One electron on the bare nuclei of C₄H₉N (SMILES C=CCNC)

The 14 nuclei of C₄H₉N are fixed by this idealized Z-matrix, in bohr and degrees:
C1
C2 C1 2.55
C3 C2 2.85 C1 125
N4 C3 2.75 C2 109 C1 120
C5 N4 2.75 C3 111 C2 180
H6 C1 2.05 C2 122 C3 0
H7 C1 2.05 C2 121 C3 180
H8 C2 2.05 C1 119 H6 180
H9 C3 2.05 C2 111 C1 0
H10 C3 2.05 C2 108 C1 −120
H11 N4 1.95 C3 108 C2 −60
H12 C5 2.05 N4 112 C3 60
H13 C5 2.05 N4 109 C3 180
H14 C5 2.05 N4 111 C3 −60
One nonrelativistic electron in ℝ³ has H = −½Δ − Σ Zᵢ/rᵢ in atomic units. We enclose the deepest levels of this ion, C₄H₉N³⁹⁺.

Bounds are rounded outwards (lower ones down, upper ones up). Percentages come from the printed numbers.

Near a nucleus Z, the other 13 attract by Φ + U₁ + U₂ + …, where the multipole Uₗ has the angular mean square (Mₗrˡ)²/(2l+1), so M₁ is the field. Its 1s level should be near e = −Z²/2 − Φ. Distances are shown rounded, but all sums use them unrounded.
C1: Φ = 6/2.55 + 6/4.79 + 7/6.61 + 6/8.98 + 2×1/2.05 + 1/3.97 + 1/5.05 + 1/6.06 + 1/6.40 + 1/9.20 + 1/10.4 + 1/9.80 ≈ 7.386, so e ≈ −25.386. The fields, 0.92 from C2, 0.26 from C3, 0.24 from H6, 0.24 from H7 and 9 more, combine to M₁ = 1.28; M₂ = 0.449 and M₃ = 0.212.
C2: Φ = 6/2.55 + 6/2.85 + 7/4.56 + 6/7.03 + 1/4.03 + 1/4.01 + 1/2.05 + 1/4.06 + 1/3.99 + 1/4.90 + 1/7.69 + 1/8.48 + 1/7.65 ≈ 8.911, so e ≈ −26.911. The fields, 0.92 from C1, 0.74 from C3, 0.34 from N4, 0.24 from H8 and 9 more, combine to M₁ = 0.828; M₂ = 0.506 and M₃ = 0.241.
C3: Φ = 6/4.79 + 6/2.85 + 7/2.75 + 6/4.53 + 1/5.30 + 1/6.65 + 1/4.18 + 2×1/2.05 + 1/3.83 + 1/5.06 + 1/6.30 + 1/5.03 ≈ 9.597, so e ≈ −27.597. The fields, 0.93 from N4, 0.74 from C2, 0.29 from C5, 0.26 from C1 and 9 more, combine to M₁ = 0.926; M₂ = 0.320 and M₃ = 0.255.
N4: Φ = 6/6.61 + 6/4.56 + 2×6/2.75 + 1/7.23 + 1/8.26 + 1/5.19 + 2×1/3.93 + 1/3.96 + 1/1.95 + 1/3.999 + 1/3.98 ≈ 8.815, so e ≈ −33.315. The fields, 0.79 from C3, 0.79 from C5, 0.29 from C2, 0.26 from H11 and 9 more, combine to M₁ = 1.04; M₂ = 0.381 and M₃ = 0.222.
C5: Φ = 6/8.98 + 6/7.03 + 6/4.53 + 7/2.75 + 1/9.22 + 1/10.8 + 1/7.77 + 1/4.96 + 1/5.04 + 1/3.87 + 3×1/2.05 ≈ 7.843, so e ≈ −25.843. The fields, 0.93 from N4, 0.29 from C3, 0.24 from H12, 0.24 from H13 and 9 more, combine to M₁ = 1.27; M₂ = 0.306 and M₃ = 0.227.

Cutting space into disjoint balls and their exterior, with Neumann conditions, lowers every level. For a nucleus alone in a ball of radius d, the slopes of hydrogen's regular s and p solutions at Zd give floors, in units of Z²: N (d = 0.8) has its first two levels above −0.503×49 and −0.181×49; C (d = 0.9) has its first two levels above −0.504×36 and −0.183×36; H (d = 0.6) has no level under −2.557. In N4's ball the others attract by at most Σ Z/(distance − 0.8) ≈ 6/5.81 + 6/3.76 + 2×6/1.95 + 1/6.43 + 1/7.46 + 1/4.39 + 2×1/3.13 + 1/3.16 + 1/1.15 + 1/3.20 + 1/3.18, which rounds up to 11.8. The exterior's potential is harmonic, so it is lowest on some ball's surface. For each ball, here are that attraction, the floors under its first two levels, and the floor under the potential on its surface.
ball | others | first | second | surface
C1 | 10.2 | −28.4 | −16.8 | −16.9
C2 | 12.5 | −30.7 | −19.1 | −19.2
C3 | 13.6 | −31.8 | −20.2 | −20.3
N4 | 11.8 | −36.5 | −20.7 | −20.6
C5 | 11.0 | −29.2 | −17.6 | −17.7
H11 (the worst H) | 13.0 | −15.6 | – | −14.7
So at most 5 levels lie under ρ = −20.7, set by N4's second level, and the ground energy is at least −36.5, against −800 for the united atom.

With that count, Temple's lower bound lies about σ²/(−20.7 − e) under the energy of a trial function with variance σ². A plain 1s has σ² ≈ M₁²/Z² + 9M₂²/2Z⁴ + 45M₃²/Z⁶. The factor 1 + Σ Uₗ(1/(lZ²) + r/((l+1)Z)), over l ≤ L, cancels those multipoles and gains about 9M₁²/4Z⁴ + 15M₂²/2Z⁶ + 525M₃²/8Z⁸.
C1: σ² ≈ 1.28²/36 + 0.449²/288 + 0.212²/1037 ≈ 0.046, and with every remainder bounded it is at most 0.047, costing 0.047/4.69 = 0.010. Polarizing gains 0.0028 + 3.2×10⁻⁵ + 1.8×10⁻⁶, and leaves σ² ≤ 0.0012, 0.00016, 9.4×10⁻⁵ for L = 1, 2, 3.
C2: σ² ≈ 0.828²/36 + 0.506²/288 + 0.241²/1037 ≈ 0.020, and with every remainder bounded it is at most 0.021, costing 0.021/6.21 = 0.0034. Polarizing gains 0.0012 + 4.1×10⁻⁵ + 2.3×10⁻⁶, and leaves σ² ≤ 0.0011, 9.4×10⁻⁵, 2.2×10⁻⁵ for L = 1, 2, 3.
C3: σ² ≈ 0.926²/36 + 0.320²/288 + 0.255²/1037 ≈ 0.024, and with every remainder bounded it is at most 0.025, costing 0.025/6.90 = 0.0036. Polarizing gains 0.0015 + 1.6×10⁻⁵ + 2.5×10⁻⁶, and leaves σ² ≤ 0.00049, 0.00012, 3.2×10⁻⁵ for L = 1, 2, 3.
N4: σ² ≈ 1.04²/49 + 0.381²/534 + 0.222²/2614 ≈ 0.022, and with every remainder bounded it is at most 0.023, costing 0.023/12.6 = 0.0018. Polarizing gains 0.0010 + 9.3×10⁻⁶ + 5.6×10⁻⁷, and leaves σ² ≤ 0.00031, 3.3×10⁻⁵, 1.1×10⁻⁵ for L = 1, 2, 3.
C5: σ² ≈ 1.27²/36 + 0.306²/288 + 0.227²/1037 ≈ 0.045, and with every remainder bounded it is at most 0.046, costing 0.046/5.14 = 0.0089. Polarizing gains 0.0028 + 1.5×10⁻⁵ + 2.0×10⁻⁶, and leaves σ² ≤ 0.00069, 0.00016, 9.3×10⁻⁵ for L = 1, 2, 3.

Lehmann's method treats the 5 functions together: if (H−λ)(H−ρ) is negative on the span of m of them, m levels lie between λ and ρ. Terms between sites are bounded by Cauchy–Schwarz. This and Ritz's upper bounds take 0.7 s of interval arithmetic. The table has each level's enclosure without polarization, its widths before rounding as L grows, and the best enclosure.
level | near | L=0 | widths at L=1, 2, 3 | best | width/Φ
1 | N4 | [−33.3172, −33.3154] | 2×10⁻⁵, 3×10⁻⁶, 7×10⁻⁷ | [−33.3164424, −33.3164415] | 1×10⁻⁵%
2 | C3 | [−27.6002, −27.5965] | 7×10⁻⁵, 2×10⁻⁵, 5×10⁻⁶ | [−27.598091, −27.598085] | 6×10⁻⁵%
3 | C2 | [−26.9146, −26.9112] | 0.0002, 2×10⁻⁵, 4×10⁻⁶ | [−26.912519, −26.912514] | 6×10⁻⁵%
4 | C5 | [−25.8522, −25.8433] | 0.0001, 3×10⁻⁵, 2×10⁻⁵ | [−25.84617, −25.84614] | 0.0004%
5 | C1 | [−25.3960, −25.3860] | 0.0002, 3×10⁻⁵, 2×10⁻⁵ | [−25.38892, −25.38889] | 0.0004%

The C levels spread over at least 2.20, from C3 up to C1. To more digits C1's e is in [−25.3860030, −25.3860029], so level 5 lies between 0.00288 and 0.00292 below it. The balls' −36.5 was 9.6% too low.